Free energy of the spin-½ XYZ model on the square lattice with two types of bond at T = 16

The infinite square lattice has sites A and B in each cell (x,y). With a bare letter meaning cell 0, the bonds of type 1 are the translates of A–A(0,1), A–B and A–B(−1,0); those of type 2 are the translates of B–B(0,1). Each site has Pauli matrices X, Y, Z, and H is the sum of XᵢXⱼ − 2 YᵢYⱼ + 3 ZᵢZⱼ over bonds of type 1 and 2 XᵢXⱼ − 4 YᵢYⱼ + 6 ZᵢZⱼ over bonds of type 2. Bound f = −T ln tr e^(−H/T) per site.

Bounds are rounded outwards (lower ones down, upper ones up). Gaps and their scale Δ come from the printed numbers, and Δ is rounded up.

Cover the lattice with copies of a tile of N sites. The product of their Gibbs states gives Nf ≤ −T ln tr e^(−H_tile/T) + ⟨cut bonds⟩ (Gibbs–Bogoliubov). For a lower bound, put bonds related by H's symmetries in one class, and divide each coupling in the tile by the share of its class that the tiles keep. H is then the mean of that tiling's symmetric images, and as f is concave in H, Nf is at least the scaled tile's free energy.

The tile 1 = A, 2 = B has these levels.
even number of ↓: on ↑↑, ↓↓, [3, 3; 3, 3] gives 0, 6
odd number of ↓: on ↑↓, ↓↑, [−3, −1; −1, −3] gives −4, −2
The trace is e^(1/4) + e^(1/8) + 1 + e^(−3/8) ≈ 4.10446, and the cut bonds average zero, so f ≤ −11.2965. It lacks a class of bond, and so gives no lower bound.

The tile 1 = A, 2 = B, 3 = A(0,1), 4 = B(0,1), repeated by (1,0) and (0,2), has these levels.
even number of ↓: the characteristic polynomial has the factor E³ − 364E − 1680, and the levels are −16.117, −9 − √37, −4.948, −9 + √37, 0, 9 − 3√5, 9 + 3√5, 21.065
odd number of ↓: −6 − 2√5, −3 − √5, 3 − √29, −6 + 2√5, −3 + √5, 6 − 4√2, 3 + √29, 6 + 4√2
With them unrounded, the trace is e^(1.01) + e^(0.94) + e^(0.65) + e^(0.33) + e^(0.31) + … ≈ 19.0515, so f ≤ −11.7885. Scaling 1–2, 1–3, 2–4, 3–4 by 2 makes the trace e^(2.01) + e^(1.89) + e^(1.31) + e^(0.65) + e^(0.62) + … ≈ 30.172, so f ≥ −13.6277.

These are the bounds from the tiles found to keep the most squared coupling, with times that leave out that search.
N | bonds kept | f ≥ | f ≤ | time
2 | 1 of 4 | – | −11.2965 | <0.01 s
4 | 4 of 8 | −13.6277 | −11.7885 | 0.01 s
6 | 7 of 12 | −13.2540 | −11.9462 | 0.02 s
8 | 10 of 16 | −13.1234 | −12.0252 | 0.04 s
10 | 13 of 20 | −13.0564 | −12.0727 | 0.6 s

Now order the sites by y, then x, then letter. Give each a shield, a few earlier sites, and let h be its bonds to earlier sites. By strong subadditivity, f is at least the mean over sites of ⟨h⟩ − T[S(site and shield) − S(shield)]. Each term alone is at least −T ln λmax(R), where R is e^(−h/T) traced over the site.
A has the earlier neighbours B(−1,0), A(0,−1), and R has eigenvalues 2.000, 2.072, 2.151, 2.199. Its shield then grows by B(0,−1), A(1,−1), B(1,−1).
B has the earlier neighbours A, B(0,−1), and R has eigenvalues 2.048, 2.187, 2.350, 2.448. Its shield then grows by A(1,−1), B(1,−1), B(−1,0).
So −8 ln(2.199 × 2.448) gives f ≥ −13.47. The Markov entropy decomposition instead minimizes that mean over density matrices that agree wherever their images under H's symmetries overlap, with shields grown to k sites. Its gap to the best tiling's f ≤ −12.0727 is given relative to Δ = 1.42, the most that the best lower bound lets f lie below −T ln 2.
k | unknown averages | f ≥ | gap/Δ | time
2 | 12 | −13.0016 | 65% | 0.08 s
3 | 48 | −12.5899 | 36% | 0.1 s
4 | 204 | −12.5169 | 31% | 0.3 s
5 | 696 | −12.5084 | 31% | 4 s

These are some uncertified averages in the density matrices that attain those bounds.
average | k = 2 | k = 3 | k = 5
⟨XX⟩ on A, A(0,1) | −0.019 | −0.035 | −0.036
⟨YY⟩ on A, A(0,1) | 0.100 | 0.112 | 0.113
⟨ZZ⟩ on A, A(0,1) | −0.384 | −0.230 | −0.203
⟨XX⟩ on A, B | −0.019 | −0.022 | −0.035
⟨YY⟩ on A, B | 0.106 | 0.080 | 0.110
⟨ZZ⟩ on A, B | −0.390 | −0.274 | −0.200
⟨XX⟩ on B, B(0,1) | −0.019 | −0.032 | −0.035
⟨YY⟩ on B, B(0,1) | 0.142 | 0.196 | 0.199
⟨ZZ⟩ on B, B(0,1) | −0.405 | −0.368 | −0.341

For comparison, the high-temperature series −T ln 2 − (49/2)T⁻¹ + 33T⁻² + (2401/12)T⁻³ is no bound. It is set beside the bounds on f here.
T | k = 4 ≥ | tiles ≤ | series
64 | −44.737 | −44.628 | −44.735
32 | −22.917 | −22.700 | −22.908
16 | −12.517 | −12.072 | −12.444
8 | −8.358 | −7.306 | −7.701
4 | −7.649 | −5.676 | −3.709